Mean-field theory and entanglement in the transverse-field Ising model on a graph of six sites and seven bonds

Each site has a spin ½ with Pauli matrices X, Y, Z, and a string is a product of these. Is the lowest energy of a product of single-site states also a lower bound on the lowest eigenvalue E₀?
  (a) H = 2Z₁Z₂ + 2Z₁Z₃ + 3Z₂Z₃ + 2Z₂Z₄ + 2Z₃Z₄ + 2Z₄Z₅ + 2Z₄Z₆ − 5X₁ − 5X₂ − 5X₃ − 2X₄ − 5X₅ − 5X₆
  (b) H = Z₁Z₂ + Z₁Z₃ + Z₂Z₃ + Z₂Z₄ + Z₃Z₄ + Z₄Z₅ + Z₄Z₆ − 2X₁ − 2X₂ − 2X₃ − 2X₄ − 2X₅ − 2X₆

Bounds are rounded outwards (lower ones down, upper ones up). Percentages come from the rounded numbers as printed.

(a) Such a product, with Bloch vectors (xᵢ, yᵢ, zᵢ), has the energy E = 2z₁z₂ + 2z₁z₃ + 3z₂z₃ + 2z₂z₄ + 2z₃z₄ + 2z₄z₅ + 2z₄z₆ − 5x₁ − 5x₂ − 5x₃ − 2x₄ − 5x₅ − 5x₆. Each vector has length at most 1, so with one Lagrange multiplier for each site,
  L = 6(x₁² + z₁²) + 6(x₂² + z₂²) + 6(x₃² + z₃²) + 3(x₄² + z₄²) + 6(x₅² + z₅²) + 6(x₆² + z₆²) ≤ 33,
and completing the squares gives
  2E + L + 133/6 = (1/3)(3x₄ − 2)² + (2/3)(z₄ + 3z₅)² + (2/3)(z₄ + 3z₆)² + (1/6)(6x₁ − 5)² + (1/6)(6x₂ − 5)² + (1/6)(6x₃ − 5)² + (1/6)(6x₅ − 5)² + (1/6)(6x₆ − 5)² + (2/3)(3z₁ + z₂ + z₃)² + (1/15)(6z₂ + 6z₃ + 5z₄)² + (1/660)(44z₂ − z₃)² + (129/44)z₃².
So every product of single-site states, and every mixture of them, has E ≥ −(33 + 133/6)/2 = −331/12 ≥ −27.5834.

Now allow entanglement, and take these blocks side by side (unnormalized, with Z = 1 on ↑):
  2|↑↑↑⟩ + 3|↑↑↓⟩ + 3|↑↓↑⟩ + 3|↑↓↓⟩ + 3|↓↑↑⟩ + 3|↓↑↓⟩ + 3|↓↓↑⟩ + 2|↓↓↓⟩ on sites 1, 2 and 3, with ⟨X₁⟩ = ⟨X₂⟩ = ⟨X₃⟩ = 30/31, ⟨Z₂⟩ = ⟨Z₃⟩ = 0, ⟨Z₁Z₂⟩ = ⟨Z₁Z₃⟩ = ⟨Z₂Z₃⟩ = −5/31
  3|↑↑↑⟩ + 4|↑↑↓⟩ + 4|↑↓↑⟩ + 5|↑↓↓⟩ + 5|↓↑↑⟩ + 4|↓↑↓⟩ + 4|↓↓↑⟩ + 3|↓↓↓⟩ on sites 4, 5 and 6, with ⟨X₄⟩ = 31/33, ⟨Z₄⟩ = 0, ⟨X₅⟩ = ⟨X₆⟩ = 32/33, ⟨Z₄Z₅⟩ = ⟨Z₄Z₆⟩ = −8/33
A term's mean is the product of its parts' means in the blocks. This gives ⟨H⟩ = 2·(−5/31) + 2·(−5/31) + 3·(−5/31) + 2·(−8/33) + 2·(−8/33) − 5·(30/31) − 5·(30/31) − 5·(30/31) − 2·(31/33) − 5·(32/33) − 5·(32/33) = −9613/341 ≤ −28.1906. That is 2.2% deeper than the bound on products. So mean-field theory gives no lower bound, and every ground state is entangled.

On any set of mutually anticommuting strings P, Σ⟨P⟩² ≤ 1, because the operator Σ⟨P⟩P has the mean Σ⟨P⟩² and squares to that same number. These inequalities can be added with weights. The weighted sets
  3 × {Z₁Z₂, X₁}
  2 × {Z₁Z₃, X₁}
  1 × {Z₁Z₃, X₃}
  4 × {Z₂Z₃, X₂}
  1 × {Z₂Z₃, X₃}
  1 × {Z₂Z₄, X₂}
  2 × {Z₂Z₄, X₄}
  3 × {Z₃Z₄, X₃}
  5 × {Z₄Z₅, X₅}
  5 × {Z₄Z₆, X₆}
add up to 3⟨Z₁Z₂⟩² + 3⟨Z₁Z₃⟩² + 5⟨Z₂Z₃⟩² + 3⟨Z₂Z₄⟩² + 3⟨Z₃Z₄⟩² + 5⟨Z₄Z₅⟩² + 5⟨Z₄Z₆⟩² + 5⟨X₁⟩² + 5⟨X₂⟩² + 5⟨X₃⟩² + 2⟨X₄⟩² + 5⟨X₅⟩² + 5⟨X₆⟩² ≤ 27. By Cauchy–Schwarz, with each squared coupling divided by its coefficient in that sum,
  ⟨H⟩² ≤ 27·(4/3 + 4/3 + 9/5 + 4/3 + 4/3 + 4/5 + 4/5 + 25/5 + 25/5 + 25/5 + 4/2 + 25/5 + 25/5) = 4824/5,
so all states have ⟨H⟩ ≥ −31.0613.

Hence −31.0613 ≤ E₀ ≤ −28.1906, a gap of 10% of the trial energy's depth below the spectrum's mean (at 0). Numerically (uncertified) E₀ ≈ −28.6371, so the lower bound has 84% of the slack.

(b) Here E = z₁z₂ + z₁z₃ + z₂z₃ + z₂z₄ + z₃z₄ + z₄z₅ + z₄z₆ − 2x₁ − 2x₂ − 2x₃ − 2x₄ − 2x₅ − 2x₆. With
  L = 2(x₁² + z₁²) + 2(x₂² + z₂²) + 2(x₃² + z₃²) + 2(x₄² + z₄²) + 2(x₅² + z₅²) + 2(x₆² + z₆²) ≤ 12,
we have
  2E + L + 12 = 2(x₁ − 1)² + 2(x₂ − 1)² + 2(x₃ − 1)² + 2(x₄ − 1)² + 2(x₅ − 1)² + 2(x₆ − 1)² + (1/2)(z₄ + 2z₅)² + (1/2)(z₄ + 2z₆)² + (z₂ + z₃ + z₄)² + (z₁ + z₂)² + (z₁ + z₃)².
So every product of single-site states has E ≥ −(12 + 12)/2 = −12.

Now allow entanglement, and take these blocks side by side:
  2|↑↑↑⟩ + 3|↑↑↓⟩ + 3|↑↓↑⟩ + 3|↑↓↓⟩ + 3|↓↑↑⟩ + 3|↓↑↓⟩ + 3|↓↓↑⟩ + 2|↓↓↓⟩ on sites 1, 2 and 3, with ⟨X₁⟩ = ⟨X₂⟩ = ⟨X₃⟩ = 30/31, ⟨Z₂⟩ = ⟨Z₃⟩ = 0, ⟨Z₁Z₂⟩ = ⟨Z₁Z₃⟩ = ⟨Z₂Z₃⟩ = −5/31
  3|↑↑↑⟩ + 4|↑↑↓⟩ + 4|↑↓↑⟩ + 5|↑↓↓⟩ + 5|↓↑↑⟩ + 4|↓↑↓⟩ + 4|↓↓↑⟩ + 3|↓↓↓⟩ on sites 4, 5 and 6, with ⟨X₄⟩ = 31/33, ⟨Z₄⟩ = 0, ⟨X₅⟩ = ⟨X₆⟩ = 32/33, ⟨Z₄Z₅⟩ = ⟨Z₄Z₆⟩ = −8/33
This gives ⟨H⟩ = −5/31 − 5/31 − 5/31 − 8/33 − 8/33 − 2·(30/31) − 2·(30/31) − 2·(30/31) − 2·(31/33) − 2·(32/33) − 2·(32/33) ≤ −12.5327. That is 4.4% deeper than the bound on products, so the ground state is entangled.

The weighted sets
  4 × {Z₁Z₂, X₁}
  1 × {Z₁Z₃, X₁}
  3 × {Z₁Z₃, X₃}
  4 × {Z₂Z₃, X₂}
  1 × {Z₂Z₄, X₂}
  3 × {Z₂Z₄, X₄}
  2 × {Z₃Z₄, X₃}
  2 × {Z₃Z₄, X₄}
  5 × {Z₄Z₅, X₅}
  5 × {Z₄Z₆, X₆}
add up to 4⟨Z₁Z₂⟩² + 4⟨Z₁Z₃⟩² + 4⟨Z₂Z₃⟩² + 4⟨Z₂Z₄⟩² + 4⟨Z₃Z₄⟩² + 5⟨Z₄Z₅⟩² + 5⟨Z₄Z₆⟩² + 5⟨X₁⟩² + 5⟨X₂⟩² + 5⟨X₃⟩² + 5⟨X₄⟩² + 5⟨X₅⟩² + 5⟨X₆⟩² ≤ 30. By Cauchy–Schwarz,
  ⟨H⟩² ≤ 30·(1/4 + 1/4 + 1/4 + 1/4 + 1/4 + 1/5 + 1/5 + 4/5 + 4/5 + 4/5 + 4/5 + 4/5 + 4/5) = 387/2,
so all states have ⟨H⟩ ≥ −3√86/2 ≥ −13.9105.

Hence −13.9105 ≤ E₀ ≤ −12.5327, a gap of 11% of the trial energy's depth below the spectrum's mean (at 0). Numerically E₀ ≈ −12.7516, so the lower bound has 84% of the slack.